Completing the square for HeH₄⁵⁺ as a trigonal umbrella

Nucleus 1 (charge 1) is at (0,0,0); nuclei 2–4 (charge 1) are at height z = −0.48, 0.72 from the z axis, at azimuths 0°, 120° and 240°; nucleus 5 (charge 2) is at (0,0,1.44). They are held fixed. An electron in ℝ³, at distances r₁, …, r₅ from them, has H = −½Δ − 1/r₁ − 1/r₂ − 1/r₃ − 1/r₄ − 2/r₅ in atomic units. We bound its ground energy E from below by an inequality that holds point by point.

Bounds are rounded outwards (lower ones down, upper ones up), and the proved floor on W also leaves a small margin. Gaps, and the percentages of them closed, come from the printed numbers.

For any real vector field F, ‖∇ψ + Fψ‖² ≥ 0 shows that E is at least the infimum of W = V + ½div F − ½|F|², V being H's potential. With unit vectors uᵢ pointing away from the nuclei, div uᵢ = 2/rᵢ. So F = u₁ + u₂ + u₃ + u₄ + 2u₅ cancels V exactly, but reaches |F| = 6 far away and proves only E ≥ −18.

The point group C₃v makes the sites within {2–4} equivalent. The distances are
site | to 1 | to 2 | to 3 | to 4 | to 5
1 | 0 | 0.865 | 0.865 | 0.865 | 1.44
2 | 0.865 | 0 | 1.25 | 1.25 | 2.05
5 | 1.44 | 2.05 | 2.05 | 2.05 | 0

Keep those cusps but let F = Σ fᵢuᵢ weaken with tᵢ = rᵢ/(rᵢ + 1.2). Then V + ½div F = Σ [(fᵢ − Zᵢ)/rᵢ + ½uᵢ·∇fᵢ], Zᵢ being the charges. Tuning the coefficients, and then searching among round ones nearby, gives
f₁ = 1 − 1.2t₁² + 0.9t₁(t₂+t₃+t₄) + 2.7t₁t₅,
f₂ = 1 − 2.1t₂ − 3.3t₂² + 1.8t₂t₁ + 0.7t₂(t₃+t₄) + 0.6t₂t₅,
f₅ = 2 − 2.9t₅ − 4.3t₅² + 2t₅t₁ + 0.8t₅(t₂+t₃+t₄),
and the others by symmetry. Far away every t is 1, so Σ fᵢ = 5.2 + 3×(−0.6) + (−0.8) = 2.6 and W = −3.38. At some nearer points, in floating point, with W from the two rounded columns before it:
point | all tᵢ | all fᵢ | V + ½div F | ½F² | W
midway 1–2 | 0.27 0.27 0.45 0.45 0.59 | 1.61 0.60 −0.01 −0.01 −0.34 | −4.325 | 0.313 | −4.638
midway 2–3 | 0.33 0.34 0.34 0.47 0.62 | 1.77 0.42 0.42 −0.05 −0.46 | −3.993 | 0.898 | −4.891
midway 1–5 | 0.38 0.54 0.54 0.54 0.38 | 1.76 −0.20 −0.20 −0.20 1.07 | −4.164 | 0.016 | −4.180
midway 2–5 | 0.33 0.46 0.53 0.53 0.46 | 1.74 0.08 −0.21 −0.21 0.62 | −3.963 | 0.685 | −4.648
1.2 beyond 2, seen from the centroid | 0.63 0.50 0.65 0.65 0.72 | 2.78 0.37 −0.23 −0.23 −0.37 | −1.612 | 2.836 | −4.448
At a nucleus W stays finite, but can depend on the direction of approach: −4.98 ± 0.12 at 1, −4.10 ± 0.71 at 2 and −4.39 ± 0.51 at 5. The lowest value that a search finds is −5.138, at the distances 0.67, 1.5, 0.82, 0.82, 1.6 from the nuclei. Points prove nothing between them, so interval arithmetic covers space, up to symmetry, with about 50000 boxes, and proves W ≥ −5.15 in all of them and beyond. Hence E ≥ −5.15.

W is concave in the coefficients, so tuning them is a convex problem. The proved floors below come from unrounded coefficients, tuned with a penalty on their size and a margin far away to spare boxes; the last column is the optimum without those, on sample points and uncertified. If ten million boxes give no proof, the penalty is raised, and the table counts only the last try. Gaps are measured from the top of −4.8537 ≤ E ≤ −4.8505, which 16 Sturmian shells give in 4.2 s.
terms in fᵢ | coefficients | E ≥ | gap/(−E) | boxes | time | optimum
tᵢ | 3 | −7.22 | 49% | 3000 | 0.3 s | −7.20
up to tᵢ² | 6 | −5.71 | 18% | 100000 | 0.7 s | −5.68
up to tᵢ⁴ | 12 | −5.51 | 14% | 100000 | 0.9 s | −5.49
up to tᵢ², tᵢtⱼ | 13 | −5.06 | 4.3% | 2000000 | 13 s | −5.05
up to tᵢ³, tᵢtⱼ | 16 | −4.97 | 2.5% | 500000 | 6.0 s | −4.96
up to tᵢ⁴, tᵢtⱼ, tᵢ²tⱼ, tᵢtⱼ² | 33 | −4.896 | 0.94% | 8000000 | 36 s | −4.877

From the optimum −5.68, two more powers of tᵢ close 23% of the gap, and the products tᵢtⱼ instead close 76%. Leaving out one product and its symmetric partners lowers the optimum −5.05 to −5.16 for t₁t₅ (1.44 apart) and −5.11 for t₁t₂ (0.865 apart), but widens the fourth row's optimal gap by under a fifth for t₂t₃ (1.25 apart) or t₂t₅ (2.05 apart).